Boundary terms in a cluster bound for the t–J model on a chain with triangles and four sites per cell at n = 3/4

Spin-½ electrons move on an infinite one-dimensional lattice with sites A, B, C and D in each cell, and the operators c are projected so that no site is doubly occupied. Each cell's bonds, with the far end's cell offset in brackets, are of three types:
  α: A–C, B–C
  β: C–D, D–C(1)
  γ: D–D(1)
Coordination numbers are 1 for A and B, and 4 for C and D.

  H = Σ_bonds [−t T_ij + J(S_i·S_j − (1/4) n_i n_j)],

with T_ij = Σ_σ (c†_iσ c_jσ + h.c.), n_i = n_i↑ + n_i↓ and S_i the spin at i. Here t = −1 and J = 1. There are n = 3/4 electrons per site, or 3 per cell, and e is the ground-state energy per site.

Take the cluster C0 D0 A1 C1 D1, with sites numbered 1 to 5 in that order. Sites are named by position, so B1 is site B of cell 1. Which equalities between the means of equivalent operators raise its lower bound on e most, starting from equal weights?

Bounds are rounded outwards (lower ones down, upper ones up). Gaps and percentages come from the printed numbers.

Averaging a ground state over the lattice's symmetries keeps its energy and gives equivalent terms equal means. The equivalent sites are A ~ B. So if a cluster operator h has the same total coefficient, for each type of term, as one cell of H − μ Σ n_i, then 4e − 3μ = ⟨h⟩, which is at least the lowest level λ of h over all sectors of particle number and Sᶻ. Each bound has its own best μ, and a cluster's means refer to a mixture of the lowest states of h with the right density. The cluster has the bonds α 34, β 12 24 45, γ 25. Equal weights give
  h = 2 T_34 + (2/3)(T_12 + T_24 + T_45) + T_25 + 2 S_3·S_4 − 0.5 n_3 n_4 + (2/3)(S_1·S_2 + S_2·S_4 + S_4·S_5) − (1/6)(n_1 n_2 + n_2 n_4 + n_4 n_5) + S_2·S_5 − 0.25 n_2 n_5 − μ[2 n_3 + 0.5(n_1 + n_2 + n_4 + n_5)],
and e ≥ −1.0178 at μ ≈ −0.19. The largest sector has 30 states. Some of the means that should agree are (uncertified)
  T_12 −0.457, T_24 −0.177, T_45 −0.382;
  S_1·S_2 −0.392, S_2·S_4 −0.020, S_4·S_5 −0.099;
  n_1 n_2 0.532, n_2 n_4 0.551, n_4 n_5 0.486;
  n_1 0.792, n_4 0.777;
  n_2 0.739, n_5 0.680.

Upper bounds come from trial states. Uncorrelated sites, filled at random, have energy −45/256. A Fermi sea with one fixed spin direction on each site in a doubled cell (a net spin of 0.12 per site, densities that differ by up to 0.56 on equivalent sites) gives e ≤ −0.5850. Matrix-product states of bond dimension 16, 40 and 100 give e ≤ −0.8198, −0.8237 and −0.8241. A gap is the distance from a lower bound to −0.8241, relative to the energy −45/256 + 0.8241 ≈ 0.6483 gained over the uncorrelated sites.

If operators F and G are equivalent in the lattice, a multiple of F − G may be added to h, and the best one forces ⟨F⟩ = ⟨G⟩. We write S_ij = ½ c†_i σ c_j + h.c. (σ being the Pauli matrices). For the five types of operator whose means disagree most, among simple ones on up to three orbitals, imposing just the most violated relation gives
  S_2·S_4 − S_1·S_2, with mean 0.372: e ≥ −0.9887;
  T_24 − T_12, with mean 0.280: e ≥ −1.0103;
  n_1 S_2·S_4 − n_4 S_1·S_2, with mean 0.259: e ≥ −0.9909;
  T_35 − T_23, with mean 0.229: e ≥ −1.0134;
  n_4 T_35 − n_4 T_23, with mean 0.228: e ≥ −1.0133.
Each step below makes such trials and keeps the best, reoptimizing all coefficients. An arrow is a translation, and ~ another symmetry.
step | F | G | their sites | ⟨F⟩, ⟨G⟩ before | both after | lower bound | its rise as a share of the starting gap
1 | S_2·S_4 | S_1·S_2 | D0 C1 ~ C0 D0 | −0.020, −0.392 | −0.108 | −0.9887 | 15%
2 | T_24 | T_12 | D0 C1 ~ C0 D0 | −0.192, −0.663 | −0.422 | −0.9708 | 9.2%
3 | n_2 T_45 | n_5 T_24 | D0 C1 D1 ~ D1 D0 C1 | −0.220, −0.429 | −0.317 | −0.9618 | 4.6%
4 | S_4·S_5 | S_1·S_2 | C1 D1 → C0 D0 | −0.069, −0.159 | −0.111 | −0.9585 | 1.7%
5 | S_3·S_45 | S_3·S_24 | A1 C1 D1 ~ A1 D0 C1 | 0.270, 0.258 | 0.261 | −0.9584 | 0.1%
6 | S_1·S_24 | S_4·S_12 | C0 D0 C1 ~ C1 C0 D0 | 0.019, 0.012 | 0.016 | −0.9584 | 0%

Steps 3, 5 and 6 bring in operators that h did not contain. Rounded to three decimals, the final certificate, at μ = −0.087, adds to h
  0.393(S_2·S_4 − S_1·S_2) + 0.379(T_24 − T_12) + 0.226(n_2 T_45 − n_5 T_24) + 0.315(S_4·S_5 − S_1·S_2) + 0.045(S_3·S_45 − S_3·S_24) + 0.056(S_1·S_24 − S_4·S_12).
With 0, 1, 2, … electrons the lowest levels are about 0.00, −2.18, −3.46, −3.572, −3.573, −3.15. The proved minimum gives e ≥ [−3.5726 − 0.087 × 3]/4 = −0.9584.

Optimizing the weights of H's terms imposes 8 relations and gives −0.9574. Whole families add to that:
family | more relations | lower bound | share of that gap closed
+ n_k T_ij | 6 | −0.9559 | 1.1%
+ S_k·S_ij | 6 | −0.9566 | 0.6%
+ n_k S_i·S_j | 6 | −0.9572 | 0.2%
+ T_ij | 1 | −0.9573 | 0.1%
+ the families on up to two orbitals together | 3 | −0.9573 | 0.1%
+ the families on up to three orbitals together | 22 | −0.9547 | 2.0%
The single families' largest mismatches at the optimized weights are n_4 T_12 −0.268 against n_1 T_24 −0.292; S_2·S_35 0.086 against S_5·S_23 0.073; n_4 S_1·S_2 −0.091 against n_1 S_2·S_4 −0.098; T_35 0.327 against T_23 0.312.
The families n_i n_j, S_i·S_j and n_k n_i n_j, with three relations in all, gain next to nothing alone and have no row. The last row took 0.2 s from a warm start, and the six chosen relations reach 94% of its gain over their starting point.

The gap 0.1306 of the best bound splits among the terms of H by the difference of their uncertified means:
term | coefficient per site | mean in the bound | in the best trial state | part of the gap
T_ij on α bonds | 0.5 | −0.435 | −0.605 | −0.085
S_i·S_j on α bonds | 0.5 | −0.418 | −0.218 | 0.100
n_i n_j on α bonds | −0.125 | 0.561 | 0.386 | 0.022
T_ij on β bonds | 0.5 | −0.325 | −0.222 | 0.052
S_i·S_j on β bonds | 0.5 | −0.110 | −0.046 | 0.032
n_i n_j on β bonds | −0.125 | 0.487 | 0.615 | −0.016
T_ij on γ bonds | 0.25 | −0.658 | −0.050 | 0.152
S_i·S_j on γ bonds | 0.25 | 0.023 | −0.355 | −0.095
n_i n_j on γ bonds | −0.0625 | 0.335 | 0.838 | −0.031

Result: −0.9547 ≤ e ≤ −0.8241, a gap of 20%. The lower bound comes from adding the families on up to three orbitals together, by a separate certificate that is not shown. The best mean-field energy found, −0.5850, is too high by 0.2391 to 0.3697.